Relaxation rate of a facilitated spin chain

In equilibrium the sites of an infinite chain independently hold 0 or 1, with probabilities 1/4 and 3/4. Site i is redrawn at rate 1 if at least one of the sets {i − 2, i + 2}, {i − 1, i + 1}, {i − 1, i + 2} and {i + 1, i + 2} holds only 1's, and is frozen otherwise. Bound the generator's gap Δ.

All bounds are rounded outwards (lower ones down, upper ones up). The percentage width comes from the printed bounds, as does the percentage after “at least”, which is rounded down.

Minus the generator is H = Σhᵢ, where hᵢ = g(1 − average over site i), and the rate g depends on the context, which is written with a dot for that site. A site with 11 on its right is always mobile, so that string can spread to free any site, and only constants are invariant.

On 2 free sites (in parentheses) between fixed ones, the nonzero blocks of H are
00(00,01,10,11)11 (and 5 more with this spectrum): [[3,−3,0,0], [−1,4,0,−3], [0,0,3,−3], [0,−1,−1,2]]/4, eigenvalues 0, 1/2, 1, 3/2
00(01,10,11)10: [[3,0,−3], [0,3,−3], [−1,−1,2]]/4, eigenvalues 0, 3/4, 5/4
00(10,11)01 (and 3 more with this spectrum): [[3,−3], [−1,1]]/4, eigenvalues 0, 1
01(00,01,10,11)11 (and 2 more with this spectrum): [[6,−3,−3,0], [−1,4,0,−3], [−1,0,4,−3], [0,−1,−1,2]]/4, eigenvalues 0, 1 (×2), 2

On 3 free sites, the slowest blocks of H are
00(000,001,010,011,100,101,110,111)11: [[3,−3,0,0,0,0,0,0], [−1,4,0,−3,0,0,0,0], [0,0,3,−3,0,0,0,0], [0,−1,−1,5,0,0,0,−3], [0,0,0,0,6,−3,−3,0], [0,0,0,0,−1,4,0,−3], [0,0,0,0,−1,0,4,−3], [0,0,0,−1,0,−1,−1,3]]/4, characteristic polynomial x(x − 1)²(256x⁵ − 1536x⁴ + 3392x³ − 3360x² + 1449x − 216), eigenvalues 0, 0.323, 0.566, 1 (×2), 1.23, …
00(001,010,011,100,101,110,111)10 (and 1 more with this spectrum): [[3,0,−3,0,0,0,0], [0,3,−3,0,0,0,0], [−1,−1,5,0,0,0,−3], [0,0,0,3,0,−3,0], [0,0,0,0,3,0,−3], [0,0,0,−1,0,4,−3], [0,0,−1,0,−1,−1,3]]/4, characteristic polynomial x(4x − 3)(1024x⁵ − 5376x⁴ + 10496x³ − 9408x² + 3828x − 567), eigenvalues 0, 0.373, 0.534, 3/4, 1.03, …

Upper bounds. A test function Σₓe^(ikx)uₓ gives Δ ≤ f/S, its Dirichlet form over its variance, per site. Below, [w] is 1 where the string w occurs and 0 elsewhere. For u = [000000] at k = 0, f sums probability × rate × |change|² over one direction of each move that contributes: 00000(1→0)11 27/65536 × 1/4 × 1. S is the Fourier sum of the covariances at all distances, and both come from unrounded values. The best few distinct bounds from each length of string, with k the best multiple of π/2 or π/3 for each u:
u | mean | covariance at distance 0, 1, … | k | S | f | Δ ≤
[0] | 1/4 | 3/16 | 0 | 3/16 | 675/4096 | 225/256
[00] | 1/16 | 15/256, 3/256 | 0 | 21/256 | 81/1024 | 27/28
[01] | 3/16 | 39/256, −9/256 | π | 57/256 | 891/4096 | 297/304
[000] | 1/64 | 63/4096, 15/4096, 3/4096 | 0 | 99/4096 | 27/2048 | 6/11
[101] | 9/64 | 495/4096, −81/4096, 27/4096 | π | 711/4096 | 729/4096 | 81/79
[0000] | 1/256 | 255/65536, 63/65536, 15/65536, 3/65536 | 0 | 417/65536 | 27/16384 | 36/139
[00000] | 1/1024 | 0.000976, 0.000243, 0.0000601, 0.0000143, … | 0 | 1695/1048576 | 27/65536 | 144/565
[000000] | 1/4096 | 0.000244, 0.0000610, 0.0000152, 3.76×10⁻⁶, … | 0 | 6813/16777216 | 27/262144 | 192/757
Optimizing u on 2, 3, 7, 9 sites (2, 4, 64, 256 parameters, 0.5 s) gives Δ ≤ 0.823, 0.498, 0.166, 0.151 at k = 0.

Lower bounds. Let εₘ be the least nonzero level of m consecutive terms with the worst fixed boundary. Terms more than 2 apart commute, so their products are ≥ 0, and ‖h‖ ≤ 1. Squaring the block and adding its translates, as Knabe did, then gives Δ ≥ (mεₘ − 2²)/(m − 2), which no length below makes positive. More flexibly, a semidefinite program makes Σᵢⱼhᵢhⱼ/(m − |i − j|) − γΣhᵢ/m + Y⊗1 − 1⊗Y ≥ 0 on the block, where Y acts on the excited states of m − 1 terms, within each class of strings that they connect. Over all translates Y cancels and only distant products are missing, so H² ≥ γH and Δ ≥ γ.
m | largest matrix | εₘ ≥ | that boundary | unknowns in Y | γ | seconds
3 | 8 | 0.3232 | 00…11 | 61 | 0.0204 | 0.1
4 | 16 | 0.2454 | 00…11 | 311 | 0.110 | 0.2
5 | 32 | 0.2060 | 00…11 | 1359 | 0.122 | 2
6 | 64 | 0.1834 | 00…11 | 5671 | 0.123 | 36
7 | 128 | 0.1692 | 00…11 | – | not run | 0.1
8 | 256 | 0.1597 | 00…11 | – | not run | 0.4

What mattered at m = 5. Each version of that inequality is limited by a worst block state (uncertified), whose products at distance 0, 1, … add up to about the best γ, in units of its energy. With Y = 0 it has 17, 33, 29, 12, 9% of its energy on successive terms, whereas Y forces equal shares.
version | % of its energy in the leading contexts | products by distance | γ
Y = 0 | 00·11: 80, 01·11: 13, 01·01: 3, 11·11: 2, the rest: 2 | 1.000, −0.539, −0.587, 0.024, 0.001 | none
no products beyond distance 2 | 00·11: 82, 11·11: 4, 01·11: 4, 01·01: 2, the rest: 8 | 1.0000, −0.5826, −0.3592 | 0.0582
full | 00·11: 90, 01·11: 3, 01·01: 2, 01·10: 2, the rest: 3 | 1.000, −0.608, −0.300, 0.027, 0.004 | 0.122

So 0.123 ≤ Δ ≤ 0.151, a width of 19% of the upper bound. The level ε₈ exceeds Δ by at least 5.7%.